A hexomino in the magnetic field B = 4

· · ■ ·
■ ■ ■ ■
■ · · ·

These unit squares have the origin at the picture's lower left corner. Bound the lowest eigenvalue λ₁ of the continuum (−i∇ − A)², with curl A = B and hard walls.

Bounds, including that on |A|, are rounded outwards (lower ones down, upper ones up). Percentages come from the printed bounds.

The flux is 4×6/2π = 3.82 quanta. Take A = B(0.1x − 0.7y + 0.9, 0.3x − 0.1y − 0.3).

hull corner | A/B | squared
(0, 2) | (−0.5, −0.5) | 0.5
(0, 0) | (0.9, −0.3) | 0.9
(1, 0) | (1, 0) | 1
(4, 1) | (0.6, 0.8) | 1
(4, 2) | (−0.1, 0.7) | 0.5
(3, 3) | (−0.9, 0.3) | 0.9
(2, 3) | (−1, 0) | 1

So |A| ≤ 1B, and by the triangle inequality no √λₙ moves faster than 1 per unit of B. If the bound so carried for level n exceeds Ritz value n − 1, Lehmann–Goerisch restores tight lower bounds below n. Each step thus spends at least one level. At B = 0, where Lehmann–Goerisch starts the chain from Liu's bound on a higher level, 8.0595 ≤ λ₁ ≤ 8.0606. Each row carries one bound to the next field, checks it against the Ritz value below it, and encloses λ₁ there.

at the old B | new B | carried bound | Ritz | λ₁
λ₂₉ ≥ 82.06 | 0.02 | (√82.06 − 0.02)² ≥ 81.69 | λ₂₈ ≤ 79.03 | 8.059 to 8.061
λ₂₈ ≥ 76.77 | 0.04 | (√76.77 − 0.02)² ≥ 76.41 | λ₂₇ ≤ 72.94 | 8.059 to 8.061
λ₂₇ ≥ 72.25 | 0.06 | (√72.25 − 0.02)² ≥ 71.91 | λ₂₆ ≤ 71.19 | 8.059 to 8.061
λ₂₄ ≥ 68.76 | 0.16 | (√68.76 − 0.1)² ≥ 67.11 | λ₂₃ ≤ 65.25 | 8.060 to 8.062
λ₂₃ ≥ 64.67 | 0.18 | (√64.67 − 0.02)² ≥ 64.34 | λ₂₂ ≤ 63.32 | 8.060 to 8.062
λ₂₂ ≥ 62.45 | 0.4 | (√62.45 − 0.22)² ≥ 59.02 | λ₂₁ ≤ 58.29 | 8.065 to 8.067
λ₂₁ ≥ 57.81 | 0.42 | (√57.81 − 0.02)² ≥ 57.50 | λ₂₀ ≤ 56.62 | 8.066 to 8.068
λ₂₀ ≥ 55.96 | 0.6 | (√55.96 − 0.18)² ≥ 53.29 | λ₁₉ ≤ 52.48 | 8.073 to 8.075
λ₁₉ ≥ 52.08 | 0.74 | (√52.08 − 0.14)² ≥ 50.07 | λ₁₈ ≤ 49.57 | 8.080 to 8.082
λ₁₇ ≥ 48.96 | 0.84 | (√48.96 − 0.1)² ≥ 47.57 | λ₁₆ ≤ 47.16 | 8.086 to 8.089
λ₁₆ ≥ 46.97 | 0.96 | (√46.97 − 0.12)² ≥ 45.33 | λ₁₅ ≤ 44.95 | 8.095 to 8.097
λ₁₄ ≥ 44.16 | 1.08 | (√44.16 − 0.12)² ≥ 42.57 | λ₁₃ ≤ 42.26 | 8.104 to 8.107
λ₁₃ ≥ 41.94 | 1.22 | (√41.94 − 0.14)² ≥ 40.14 | λ₁₂ ≤ 39.65 | 8.117 to 8.119
λ₁₂ ≥ 39.30 | 1.28 | (√39.30 − 0.06)² ≥ 38.55 | λ₁₁ ≤ 38.16 | 8.123 to 8.125
λ₁₁ ≥ 37.88 | 1.74 | (√37.88 − 0.46)² ≥ 32.42 | λ₁₀ ≤ 32.06 | 8.177 to 8.179
λ₁₀ ≥ 31.84 | 1.86 | (√31.84 − 0.12)² ≥ 30.50 | λ₉ ≤ 30.27 | 8.193 to 8.196
λ₉ ≥ 30.08 | 1.96 | (√30.08 − 0.1)² ≥ 28.99 | λ₈ ≤ 28.85 | 8.208 to 8.211
λ₈ ≥ 28.63 | 2.4 | (√28.63 − 0.44)² ≥ 24.11 | λ₇ ≤ 23.91 | 8.283 to 8.285
λ₇ ≥ 23.80 | 2.82 | (√23.80 − 0.42)² ≥ 19.87 | λ₆ ≤ 19.72 | 8.367 to 8.370
λ₆ ≥ 19.69 | 3.1 | (√19.69 − 0.28)² ≥ 17.28 | λ₅ ≤ 17.14 | 8.431 to 8.434
λ₅ ≥ 17.10 | 3.32 | (√17.10 − 0.22)² ≥ 15.32 | λ₄ ≤ 15.20 | 8.485 to 8.489
λ₄ ≥ 15.14 | 3.52 | (√15.14 − 0.2)² ≥ 13.62 | λ₃ ≤ 13.47 | 8.537 to 8.541
λ₃ ≥ 13.40 | 3.98 | (√13.40 − 0.46)² ≥ 10.24 | λ₂ ≤ 10.14 | 8.665 to 8.673
λ₂ ≥ 10.04 | 4 | (√10.04 − 0.02)² ≥ 9.913 | λ₁ ≤ 8.680 | 8.6700 to 8.6791

After 24 steps with 1401 quintic functions (26 s), 8.6700 ≤ λ₁ ≤ 8.6791, a width of 1.5% of the magnetic shift, which is about 8.6791 − 8.0595 = 0.6196. The Landau bound λ₁ ≥ B reaches 46% of λ₁, and the diamagnetic bound, which is the field-free 8.0595, reaches 93%. Uncertified, the field-free state has the position covariance C ≈ [0.299, 0.0327; 0.0327, 0.0940], so its shift B² det C/tr C ≈ 1.10 in the best linear gauge is 1.78 times the true one.